Density-matrix bounds for tetrafluorohydrazine (N₂F₄) as it twists about N1–N2, (6e, 6o)

The model geometry is C2, with these bond lengths in Å: N1–F1, N2–F3 1.42; N1–F2, N2–F4 1.36; N1–N2 1.30. Angles: F1–N1–N2 118°, F2–N1–N2 110°. Dihedrals: F1–N1–N2–F3 −41°, F2–N1–N2–F3 77°. From there the two halves turn rigidly about N1–N2, until the dihedral F1–N1–N2–F3 is θ = 0°, 30°, 60°, 90°, 120°, 150° and 180°. At each point H is the Coulomb Hamiltonian of 6 electrons in the 6 natural orbitals of a ¹A CASSCF/6-31G solution, with 22 inner orbitals (11 a, 11 b) kept full. This finite model is defined by its integrals in double precision, and its lower bounds say nothing about the continuum.

Orbitals at 30° (C2 labels; main atomic weights):
1 (a): σ(N1–N2); N 2p 90%
2 (b): σ(N1–F2, N2–F4); F2/F4 2p 56%, N 2p 35%
3 (a): σ(N1–F2, N2–F4); F2/F4 2p 63%, N 2p 35%
4 (b): σ*(N–F, N–N); F2/F4 2p 38%, N 2p 28%, N 2s 22%
5 (a): σ*(N1–F2, N2–F4); N 2p 51%, F2/F4 2p 32%
6 (b): σ*(N1–N2); N 2p 70%, N 2s 20%

E(θ) is H's lowest singlet eigenvalue, in millihartree (mEh) from −506.068 hartree. The correlation energy will mean its depth below the restricted Hartree–Fock solution of H that is reached from Φ, the closed-shell determinant of these orbitals with most weight in that state. How do the lower bounds hold up along this path, and do MP2 or coupled cluster fall below them?

Energy bounds are rounded outwards (lower ones down, upper ones up), and MP2, CCSD and CCSD(T) energies towards E. The bounds' gaps, and the percentages that follow, come from the printed numbers.

⟨H⟩ is linear in the one- and two-electron density matrices (the moments), so its minimum under conditions that every state obeys is a lower bound, here certified in interval arithmetic. The minimizing moments are called the optimum. With annihilators a, occupations n = a†a and their total N, ⟨B†B⟩ ≥ 0 for any linear combination B of monomials aa (D), a†a† (Q) or a†a (G). For aaa (T1) or a†aa (T2), the three-electron terms cancel in ⟨B†B + BB†⟩ ≥ 0. The moments are spin-invariant, and obey the sum rules ⟨X(N − 6)⟩ = ⟨XS_z⟩ = 0 for X = 1 or a†a.

Full CI gives the trial state Ψ (¹A), which is numerically exact, so the gaps below are the lower bounds' own slack.
θ | natural occupations | weight of Φ | correlation energy | E ≤
0° | 1.98 1.95 1.95 0.06 0.05 0.02 | 0.94 | 106 | −126.235
30° | 1.98 1.95 1.95 0.05 0.05 0.02 | 0.94 | 106 | −107.104
60° | 1.98 1.95 1.95 0.05 0.05 0.02 | 0.94 | 106 | −96.429
90° | 1.98 1.95 1.95 0.05 0.05 0.02 | 0.94 | 105 | −99.319
120° | 1.98 1.95 1.95 0.05 0.05 0.02 | 0.94 | 104 | −111.177
150° | 1.98 1.95 1.95 0.05 0.05 0.02 | 0.94 | 103 | −122.731
180° | 1.98 1.95 1.95 0.05 0.05 0.02 | 0.94 | 102 | −120.330

Lower bounds, with each gap as a share of the correlation energy:
θ | DQ | DQG | DQG+T1 | DQG+T1+T2
0° | −279.7 (145%) | −131.98 (5.4%) | −127.180 (0.89%) | −126.348 (0.11%)
30° | −264.4 (148%) | −112.08 (4.7%) | −107.917 (0.77%) | −107.205 (0.095%)
60° | −256.9 (151%) | −100.54 (3.9%) | −97.186 (0.71%) | −96.515 (0.081%)
90° | −260.4 (153%) | −103.58 (4.1%) | −100.160 (0.80%) | −99.424 (0.10%)
120° | −269.0 (152%) | −115.82 (4.5%) | −112.105 (0.89%) | −111.295 (0.11%)
150° | −274.3 (147%) | −127.52 (4.6%) | −123.661 (0.90%) | −122.850 (0.12%)
180° | −266.2 (143%) | −125.00 (4.6%) | −121.208 (0.86%) | −120.443 (0.11%)
mean seconds | 0.02 | 0.04 | 0.08 | 0.4

Next is the DQG optimum, uncertified. An eigenvalue is the least value of a condition's mean square over B with coefficients of norm 1 (– if above −10⁻⁵).
θ | DQG gap | largest difference from Ψ's occupations | T1 eigenvalue | T2 eigenvalue | gap closed by T1
0° | 5.745 | 0.0042 | −0.0045 | −0.0067 | 84%
30° | 4.976 | 0.0036 | −0.0040 | −0.0063 | 84%
60° | 4.111 | 0.0028 | −0.0031 | −0.0050 | 82%
90° | 4.261 | 0.0031 | −0.0034 | −0.0063 | 80%
120° | 4.643 | 0.0035 | −0.0038 | −0.0067 | 80%
150° | 4.789 | 0.0036 | −0.0038 | −0.0067 | 81%
180° | 4.67 | 0.0035 | −0.0039 | −0.0067 | 81%

At 0°, where the DQG gap is largest in mEh, Ψ has the leading weights |222000⟩ 0.939, |211110⟩ 0.022, |220200⟩ 0.0089 (digits are occupations of that point's natural orbitals, in order). The DQG optimum violates T2, for example on orbitals 1 [σ(N1–N2)], 2 [σ(N1–F2, N2–F4)], 5 [σ*(N1–F2, N2–F4)] and 6 [σ*(N1–N2)]. Take B₁ = a†₂↓a₅↑a₁↑ and B₂ = a†₁↓a₆↑a₁↑ (braces are anticommutators).
rounded mean of | Ψ | DQG
{B₁†, B₁} = n₁↑(1−n₂↓)n₅↑ + (1−n₁↑)n₂↓(1−n₅↑) = n₂↓ − n₁↑n₂↓ + n₁↑n₅↑ − n₂↓n₅↑ | 0.0203 | 0.0175
{B₂†, B₂} = n₁↑(1−n₁↓)n₆↑ + (1−n₁↑)n₁↓(1−n₆↑) | 0.0007 | 0.0003
{B₁†, B₂} = −[n₁↑ + (1−n₁↑)]a†₁↓a†₅↑a₆↑a₂↓ = −a†₁↓a†₅↑a₆↑a₂↓ | 0.0029 | 0.0061
In the last column the cross term's size exceeds the Cauchy–Schwarz limit √(0.0175×0.0003) = 0.0023. For B = B₁ − 2B₂, ⟨B†B + BB†⟩ = 0.0175 + 4×0.0003 − 4×0.0061 = −0.0057, against 0.0115 in Ψ. Alone, this 2×2 block gives E ≥ −131.61, closing 6.4% of the gap.

That optimum also violates T1, for example on orbitals 1 [σ(N1–N2)], 5 [σ*(N1–F2, N2–F4)] and 6 [σ*(N1–N2)]. Take B₁ = a₆↑a₅↑a₁↓ and B₂ = a₆↑a₅↓a₁↑.
rounded mean of | Ψ | DQG
{B₁†, B₁} = n₁↓n₅↑n₆↑ + (1−n₁↓)(1−n₅↑)(1−n₆↑) = 1 − n₁↓ − n₅↑ − n₆↑ + n₁↓n₅↑ + n₁↓n₆↑ + n₅↑n₆↑ | 0.0016 | 0.0003
{B₂†, B₂} = n₁↑n₅↓n₆↑ + (1−n₁↑)(1−n₅↓)(1−n₆↑) | 0.0012 | −0.0002
{B₁†, B₂} = [n₆↑ + (1−n₆↑)]a†₁↓a†₅↑a₅↓a₁↑ = a†₁↓a†₅↑a₅↓a₁↑ | 0.0004 | 0.0016
The last column's −0.0002 for B₂ is already impossible, and the cross term makes it worse. For B = B₁ − B₂, ⟨B†B + BB†⟩ = 0.0003 − 0.0002 − 2×0.0016 = −0.0031, against 0.0020 in Ψ. Alone, this 2×2 block gives E ≥ −131.94, closing 0.7% of the gap.

At 30°, Ψ has the leading weights |222000⟩ 0.939, |211110⟩ 0.023, |022002⟩ 0.0079. The DQG optimum violates T2, for example on orbitals 1 [σ(N1–N2)], 2 [σ(N1–F2, N2–F4)], 5 [σ*(N1–F2, N2–F4)] and 6 [σ*(N1–N2)]. Take B₁ = a†₂↓a₅↑a₁↑ and B₂ = a†₁↓a₆↑a₁↑.
rounded mean of | Ψ | DQG
{B₁†, B₁} = n₁↑(1−n₂↓)n₅↑ + (1−n₁↑)n₂↓(1−n₅↑) = n₂↓ − n₁↑n₂↓ + n₁↑n₅↑ − n₂↓n₅↑ | 0.0208 | 0.0170
{B₂†, B₂} = n₁↑(1−n₁↓)n₆↑ + (1−n₁↑)n₁↓(1−n₆↑) | 0.0007 | 0.0002
{B₁†, B₂} = −[n₁↑ + (1−n₁↑)]a†₁↓a†₅↑a₆↑a₂↓ = −a†₁↓a†₅↑a₆↑a₂↓ | −0.0029 | −0.0060
In the last column the cross term's size exceeds the Cauchy–Schwarz limit √(0.0170×0.0002) = 0.0018. For B = B₁ + 2B₂, ⟨B†B + BB†⟩ = 0.0170 + 4×0.0002 − 4×0.0060 = −0.0062, against 0.0120 in Ψ. Alone, this 2×2 block gives E ≥ −111.69, closing 7.8% of the gap.

That optimum also violates T1, for example on orbitals 1 [σ(N1–N2)], 5 [σ*(N1–F2, N2–F4)] and 6 [σ*(N1–N2)]. Take B₁ = a₆↑a₅↑a₁↓ and B₂ = a₆↑a₅↓a₁↑.
rounded mean of | Ψ | DQG
{B₁†, B₁} = n₁↓n₅↑n₆↑ + (1−n₁↓)(1−n₅↑)(1−n₆↑) = 1 − n₁↓ − n₅↑ − n₆↑ + n₁↓n₅↑ + n₁↓n₆↑ + n₅↑n₆↑ | 0.0016 | 0.0001
{B₂†, B₂} = n₁↑n₅↓n₆↑ + (1−n₁↑)(1−n₅↓)(1−n₆↑) | 0.0013 | −0.0004
{B₁†, B₂} = [n₆↑ + (1−n₆↑)]a†₁↓a†₅↑a₅↓a₁↑ = a†₁↓a†₅↑a₅↓a₁↑ | 0.0004 | 0.0014
The last column's −0.0004 for B₂ is already impossible, and the cross term makes it worse. For B = B₁ − B₂, ⟨B†B + BB†⟩ = 0.0001 − 0.0004 − 2×0.0014 = −0.0031, against 0.0021 in Ψ. Alone, this 2×2 block gives E ≥ −112.04, closing 0.8% of the gap.

At 60°, Ψ has the leading weights |222000⟩ 0.940, |211110⟩ 0.023, |022002⟩ 0.0072. The DQG optimum violates T2, for example on orbitals 1 [σ(N1–N2)], 3 [σ(N1–F2, N2–F4)], 4 [σ*(N–F, N–N)] and 6 [σ*(N1–N2)]. Take B₁ = a†₃↓a₄↑a₁↑ and B₂ = a†₁↓a₆↑a₁↑.
rounded mean of | Ψ | DQG
{B₁†, B₁} = n₁↑(1−n₃↓)n₄↑ + (1−n₁↑)n₃↓(1−n₄↑) = n₃↓ − n₁↑n₃↓ + n₁↑n₄↑ − n₃↓n₄↑ | 0.0211 | 0.0175
{B₂†, B₂} = n₁↑(1−n₁↓)n₆↑ + (1−n₁↑)n₁↓(1−n₆↑) | 0.0008 | 0.0003
{B₁†, B₂} = −[n₁↑ + (1−n₁↑)]a†₁↓a†₄↑a₆↑a₃↓ = −a†₁↓a†₄↑a₆↑a₃↓ | 0.0027 | 0.0055
In the last column the cross term's size exceeds the Cauchy–Schwarz limit √(0.0175×0.0003) = 0.0023. For B = B₁ − 3B₂, ⟨B†B + BB†⟩ = 0.0175 + 9×0.0003 − 6×0.0055 = −0.0128, against 0.0121 in Ψ. Alone, this 2×2 block, the better of two tried, gives E ≥ −100.33, closing 5.1% of the gap.

MP2, CCSD (iterated from the CISD amplitudes) and CCSD(T) are floating-point values for the same H, on the restricted Hartree–Fock solution that Φ relaxes to.
θ | HOMO–LUMO gap (hartree) | MP2 | CCSD | CCSD(T)
0° | 1.08 | −92.3 | −125.86 | −126.129
30° | 1.10 | −73.1 | −106.77 | −107.013
60° | 1.17 | −62.8 | −96.11 | −96.347
90° | 1.17 | −66.4 | −98.92 | −99.211
120° | 1.15 | −79.0 | −110.69 | −111.042
150° | 1.14 | −91.0 | −122.20 | −122.588
180° | 1.15 | −88.7 | −119.81 | −120.193
All the values shown lie above the upper bounds, and so above E.

One point's lower bound and another's upper bound enclose E(60°) − E(0°), which the trial energies put at 29.806.
conditions | at least | at most | width over that
DQG | −100.54 − (−126.235) = 25.695 | −96.429 − (−131.98) = 35.551 | 33%
DQG+T1 | −97.186 − (−126.235) = 29.049 | −96.429 − (−127.180) = 30.751 | 5.7%
DQG+T1+T2 | −96.515 − (−126.235) = 29.72 | −96.429 − (−126.348) = 29.919 | 0.67%
DQG+T1 proves that 0° is the lowest of these points in this orbital space, whereas DQG cannot rule out 150°.